Temple and Schur bounds for Fe₄ as a sulfide-bridged chain

Sites 1, 2 are Fe²⁺ (s = 2); sites 3, 4 are Fe³⁺ (s = 5/2). H = Σ J Sᵢ·Sⱼ over 3 bonds (model values, cm⁻¹):
J = 270 on 3–4
J = 200 on 2–3
J = 45 on 1–2
Bound E(S), the lowest energy of total spin S, and find the ground state's spin.

Bounds are rounded outwards (lower ones down, upper ones up), and the squared elements w and the terms of Schur's sum are rounded up. Errors and differences come from the printed numbers.

With S(…) summing spins, H is H₀ = 270 S(2,4)·S₃ plus V = 45 S₁·S₂ − 70 S₂·S₃. If S(2,4) and S(2,3,4) have spins a and b, H₀ has Kambe's levels ε = −135 a(a+1) + 135 b(b+1) − 1181.25. Piece by piece,
  45 S₁·S₂ ≥ −45×2×(2 + 1) = −270
  −70 S₂·S₃ ≥ −70×2×(5/2) = −350
So V ≥ −270 − 350 = −620.

By Weyl, a sector's nth level is at least its nth ε − 620; ρ is this bound for n = 2. Its first Kambe state has ⟨H⟩ = η ≥ E, where each bond of V adds J × projection factors × the dot product of the groups it joins. V's squared elements w to other states follow from 6j symbols, and only nonzero ones are listed. Temple gives E ≥ η − Σw/(ρ − η) if η < ρ. The Schur complement gives E ≥ L if L < ρ and Σ w/(ε − 620 − L) ≤ η − L.

S = 0, 5 multiplets: (a, b) = (9/2, 2) at ε = −3712.5, (7/2, 2) at −2497.5, (5/2, 2) at −1552.5, (3/2, 2) at −877.5, …
  η = −3712.5 + 45×(22/27)×(−6) − 70×(4/9)×(−55/4) = −63085/18, between −3504.723 and −3504.722, and ρ = −3117.5.
  To (7/2, 2) at −2497.5: w = (45 + 70)²×125/81 < 20409
  Temple: E ≥ −3504.723 − 20409/387.222 ≥ −3557.5.
  Schur: L = −3551.8 works, as 20409/434.3 ≤ 46.993 ≤ 47.077.

S = 1, 13 multiplets: (a, b) = (9/2, 2) at ε = −3712.5, (7/2, 1) at −3037.5, (9/2, 3) at −2902.5, (7/2, 2) at −2497.5, …
  η = −3712.5 + 45×(22/27)×(−5) − 70×(4/9)×(−55/4) = −62425/18, between −3468.06 and −3468.05, and ρ = −3657.5.
  To (7/2, 1) at −3037.5: w = 45²×5/4 < 2532
  To (9/2, 3) at −2902.5: w = 45²×440/729 < 1223
  To (7/2, 2) at −2497.5: w = (5×45 + 6×70)²×125/2916 < 17834
  To (7/2, 3) at −1687.5: w = 45²×10/729 < 27.78
  Temple fails, as η ≥ ρ.
  Schur: L = −3672.9 works, as 2532/15.4 + 1223/150.4 + 17834/555.4 + 27.78/1365.4 ≤ 164.42 + 8.14 + 32.12 + 0.03 = 204.71 ≤ 204.84.

S = 2, 18 multiplets: (a, b) = (9/2, 2) at ε = −3712.5, (7/2, 1) at −3037.5, (9/2, 3) at −2902.5, (7/2, 2) at −2497.5, …
  η = −3712.5 + 45×(22/27)×(−3) − 70×(4/9)×(−55/4) = −61105/18, between −3394.73 and −3394.72, and ρ = −3657.5.
  To (7/2, 1) at −3037.5: w = 45²×35/12 < 5907
  To (9/2, 3) at −2902.5: w = 45²×880/567 < 3143
  To (7/2, 2) at −2497.5: w = (45 + 2×70)²×125/324 < 13205
  To (7/2, 3) at −1687.5: w = 45²×20/567 < 71.43
  Temple fails, as η ≥ ρ.
  Schur: L = −3681.8 works, as 5907/24.3 + 3143/159.3 + 13205/564.3 + 71.43/1374.3 ≤ 243.09 + 19.74 + 23.41 + 0.06 = 286.3 ≤ 287.07.

S = 3, 20 multiplets: (a, b) = (9/2, 2) at ε = −3712.5, (7/2, 1) at −3037.5, (9/2, 3) at −2902.5, (7/2, 2) at −2497.5, …
  η = −3712.5 + 0 − 70×(4/9)×(−55/4) = −59125/18, between −3284.73 and −3284.72, and ρ = −3657.5.
  To (7/2, 1) at −3037.5: w = 45²×10/3 = 6750
  To (9/2, 3) at −2902.5: w = 45²×440/189 < 4715
  To (7/2, 2) at −2497.5: w = 70²×125/81 < 7562
  To (7/2, 3) at −1687.5: w = 45²×10/189 < 107.2
  Temple fails, as η ≥ ρ.
  Schur: L = −3676.9 works, as 6750/19.4 + 4715/154.4 + 7562/559.4 + 107.2/1369.4 ≤ 347.94 + 30.54 + 13.52 + 0.08 = 392.08 ≤ 392.17.

Diagonalization certifies −3522.6382 ≤ E(0) ≤ −3522.6381. Errors from that upper end, relative to η − E ≈ −3504.722 + 3522.6381 = 17.9161, with Schur and Ritz keeping the lowest Kambe states exactly:
  Weyl: ≥ −4332.5 (4520%)
  Temple: ≥ −3557.5 (195%)
  1 state: ≥ −3551.8 (163%), ≤ −3504.722 (100%)
  2 states: ≥ −3522.90 (1.5%), ≤ −3522.14 (2.8%)
  3 states: ≥ −3522.6414 (0.018%), ≤ −3522.627 (0.062%)
With the true second level, about −2407.8, in place of ρ, Temple's formula would give −3504.722 − 20409/1096.922 ≈ −3523.33, an error of 3.9%.

For other spins Weyl gives E(4) ≥ −4332.5 from (9/2, 2), E(5) ≥ −3522.5 from (9/2, 3), E(6) ≥ −2442.5 from (9/2, 4), and no less for the rest. Schur improves that to E(4) ≥ −3533.8. That leaves S = 0, 1, 2, 3 and 4 open. With every sector diagonalized, E(0) ≤ −3522.6381 and any other spin has E ≥ −3488.65, so 0 is lowest, by at least 33.9881 cm⁻¹.